Bazley's bounds for a two-electron quantum dot, with truncated Coulomb repulsion

Two electrons in ℝ² have H = ½(p₁² + p₂² + r₁² + r₂²) + V in oscillator units, with V = 8/(1 + r) at distance r. E is the second level with relative angular momentum 3 (a triplet) and an unexcited centre of mass.

Bounds are rounded outwards (lower ones down, upper ones up). Gaps and other percentages come from the printed numbers.

Write the state as f(r) times the free r³ exp(−r²/4). On f, H = 5 + K + V, and means ⟨…⟩ have the weight r⁷ exp(−r²/2). Here Krᵏ = k rᵏ − k(k + 6) rᵏ⁻², so Kr² = −16 + 2r² and Kr⁴ = −40r² + 4r⁴. ⟨Krᵏ⟩ = 0 and ⟨r⟩ = μ = (35/16)√(π/2) ≈ 2.741625 give ⟨r²⟩ = 8, ⟨r³⟩ = 9μ, ⟨r⁴⟩ = 80, ⟨r⁵⟩ = 99μ, ⟨r⁶⟩ = 960, ⟨r⁷⟩ = 1287μ, ⟨r⁸⟩ = 13440 and ⟨r⁹⟩ = 19305μ.

K has eigenfunctions f₀ = 1, f₁ = 1 − (1/8)r² and f₂ = 1 − (1/4)r² + (1/80)r⁴, at 0, 2 and 4, and ⟨f₁²⟩ = ⟨1 − (1/4)r² + (1/64)r⁴⟩ = 1 − 2 + 5/4 = 1/4 and ⟨f₂²⟩ = ⟨1 − (1/2)r² + (7/80)r⁴ − (1/160)r⁶ + (1/6400)r⁸⟩ = 1 − 4 + 7 − 6 + 21/10 = 1/10. If P projects on the first n, Schwarz's inequality gives Bazley's V ≥ P(PV⁻¹P)⁻¹P. K plus this smaller operator is an n × n matrix with all other levels untouched, so its levels are lower bounds. V⁻¹ = (1 + r)/8 needs
⟨f₀|1 + r|f₀⟩ = ⟨1 + r⟩ = 1 + μ
⟨f₀|1 + r|f₁⟩ = ⟨1 + r − (1/8)r² − (1/8)r³⟩ = 1 + μ − 1 − (9/8)μ = −(1/8)μ
⟨f₁|1 + r|f₁⟩ = ⟨1 + r − (1/4)r² − (1/4)r³ + (1/64)r⁴ + (1/64)r⁵⟩ = 1/4 + (19/64)μ
⟨f₀|1 + r|f₂⟩ = ⟨1 + r − (1/4)r² − (1/4)r³ + (1/80)r⁴ + (1/80)r⁵⟩ = −(1/80)μ
⟨f₁|1 + r|f₂⟩ = ⟨1 + r − (3/8)r² − (3/8)r³ + (7/160)r⁴ + (7/160)r⁵ − (1/640)r⁶ − (1/640)r⁷⟩ = −(7/128)μ
⟨f₂|1 + r|f₂⟩ = ⟨1 + r − (1/2)r² − (1/2)r³ + (7/80)r⁴ + (7/80)r⁵ − (1/160)r⁶ − (1/160)r⁷ + (1/6400)r⁸ + (1/6400)r⁹⟩ = 1/10 + (173/1280)μ.
Normalized, V⁻¹ ≈ [[0.4677, −0.08568, −0.01355], [−0.08568, 0.5320, −0.1185], [−0.01355, −0.1185, 0.5882]], which is inverted before rounding.
For n = 2, inverting and adding K gives [[2.203, 0.355], [0.355, 3.937]], with second eigenvalue 3.07 + √(0.867² + 0.355²) ≈ 4.007. Merging all its eigenvalues, 2.133 and 4.007, with the untouched 4, 6, … leaves E − 5 ≥ 4.000.
For n = 3, inverting and adding K gives [[2.212, 0.385, 0.129], [0.385, 4.035, 0.419], [0.129, 0.419, 5.788]], with second eigenvalue 4.006 < 6, so E − 5 ≥ 4.006.

Rayleigh–Ritz in the same functions gives upper bounds. Here are the bounds on E − 5, with gaps relative to V's shift of this level, about 2.01.
n | lower | upper | gap
2 | 4.000 | 4.143 | 7.1%
3 | 4.0064 | 4.0113 | 0.24%
4 | 4.0079 | 4.0095 | 0.080%
8 | 4.008878 | 4.008966 | 0.0044%
16 | 4.0089467 | 4.0089513 | 0.00023%
32 | 4.00895065 | 4.00895086 | 1.0×10⁻⁵%
The last step divides the gap by 0.00023/(1.0×10⁻⁵) ≈ 23, and 91% of the rest is the lower bound's, measured from the middle of the final enclosure. Inner projections and Rayleigh–Ritz on 12 powers of r, odd ones included (80 ms), give 4.00895084090 ≤ E − 5 ≤ 4.00895084147. Altogether 9.00895084090 ≤ E ≤ 9.00895084147.